Delsarte–Yudin bounds for 56 particles on the sphere S¹³ with the Riesz repulsion 1/r⁵

N = 56 classical particles lie on the unit sphere in ℝ¹⁴, and r is the chord between two. The energy E sums 1/r⁵ over all 1540 pairs, and E₀ is its minimum.

Bounds are rounded outwards (lower ones down, upper ones up). Gaps come from the printed bounds.

With t = x·y = 1 − r²/2, a pair has f(t) = 1/(2 − 2t)^(5/2). The zonal polynomials of S¹³ are P₁ = t, P₂ = (14t² − 1)/13, P₃ = (16t³ − 3t)/13, P₄ = (96t⁴ − 32t² + 1)/65, … By the addition theorem, each structure factor S_k = 1 + (1/28) Σ_pairs P_k(t) is a sum of squares. For h = Σ c_k P_k,
E = 1568 c₀ − 28 h(1) + Σ_pairs (f − h) + 28 Σ_(k≥1) c_k S_k,
so E₀ ≥ 1568 c₀ − 28 h(1) if h ≤ f and c₁, c₂, … ≥ 0.

Where should h touch f? The uniform moments are ⟨t^j⟩ = 0, 1/14, 0, 3/224, … If S₁ to S_m vanished, a particle's 55 partners would have Σ t^j = 56⟨t^j⟩ − 1 = −1, 3, −1, −1/4, … up to j = m. Rule m, the Gauss or Radau quadrature for these sums, puts w partners at each root t of a polynomial. As f's derivatives are nonnegative, its Hermite interpolant there is an h ≤ f. Each has c_k ≥ 0, and proves E₀ ≥ 28 Σ w f. The last column is the rule's own 1 + Σ w P_(m+1)(t), which no real configuration can make negative. All entries are calculated from the unrounded t and w.
m | polynomial | t (w) | f(t) | lower bound | S_(m+1)
1 | 55t + 1 | −0.018 (55) | 0.1690 | 260.2 | −3.2
2 | (t + 1)(27t − 1) | −1 (2.93), 1/27 (52.07) | 0.03125, 0.1943 | 285.8 | −2.4
3 | 41t² + 13t − 2 | −0.430 (13.3), 0.113 (41.7) | 0.07224, 0.2388 | 305.70 | 1.1
At m = 4 the rule needs w = −4.5 at t = −1. Rule 3 has S₅ = 1.5, S₆ = 0.93, S₇ = 0.83, S₈ = 1.0, S₉ = 1.0, and nothing negative up to k = 16, so by duality those degrees add nothing.

For an explicit h of degree 3, round the nodes to −0.4, −0.4, 0.1, 0.1 (doubled where h is tangent). Calculated unrounded and shown to 5 decimals, f's divided differences are
order 0: 0.07623, 0.07623, 0.23005, 0.23005
order 1: 0.13612, 0.30764, 0.63902
order 2: 0.34305, 0.66276
order 3: 0.63941
h = 0.07623 + 0.13612(t + 0.4) + 0.34305(t + 0.4)² + 0.63941(t + 0.4)²(t − 0.1)
= 0.17533 + 0.46171t + 0.79064t² + 0.63941t³
= 0.23181 + 0.5816 P₁ + 0.73417 P₂ + 0.51952 P₃.
Here f − h = (t + 0.4)²(t − 0.1)² f⁽⁴⁾(ξ)/24 ≥ 0, h(1) = 2.0671 and E₀ ≥ 305.5.

The best of 1000 numerical descents has, numerically, 4 kinds of site (32 + 12 + 8 + 4), with t from −0.524 to 0.179. Its verified energy gives 305.70 ≤ E₀ ≤ 307.66. Random positions average 423.9, so the correlation energy (the amount that the upper bound saves) is 116.2. Relative to the correlation energy, the gap is 41% at degree 1, 19% at 2 and 1.7% at 3.

Of the remaining gap of 1.96, Σ (f − h) supplies 38.9% (all shares are uncertified, and from unrounded values). Here the trial's pairs are assigned to the relaxed optimum's nearest shell in t:
r | partners, relaxed | partners, trial | share of gap
1.332 | 41.7 | 39.57 | 13.0%
1.691 | 13.3 | 15.43 | 25.9%
The S_k supply 61.1%. Forbidding P_k at degree 3 adds the last column to the relative gap. A 0 means zero within the solvers' tolerance.
k | c_k | relaxed S_k | trial S_k | share of gap | loss
1 | 0.585 | 0 | 1.1×10⁻⁷ | under 0.1% | 173%
2 | 0.746 | 0 | 0.0082 | 8.8% | 39%
3 | 0.514 | 0 | 0.071 | 52.3% | 17%

No slack term can exceed the gap, so a ground state has every r ≥ 0.79 (by interval bounds on the last f − h; the trial's least is 1.282) and S₁ ≤ 1.96/(28c₁) ≤ 0.12, or |Σx| ≤ 2.6.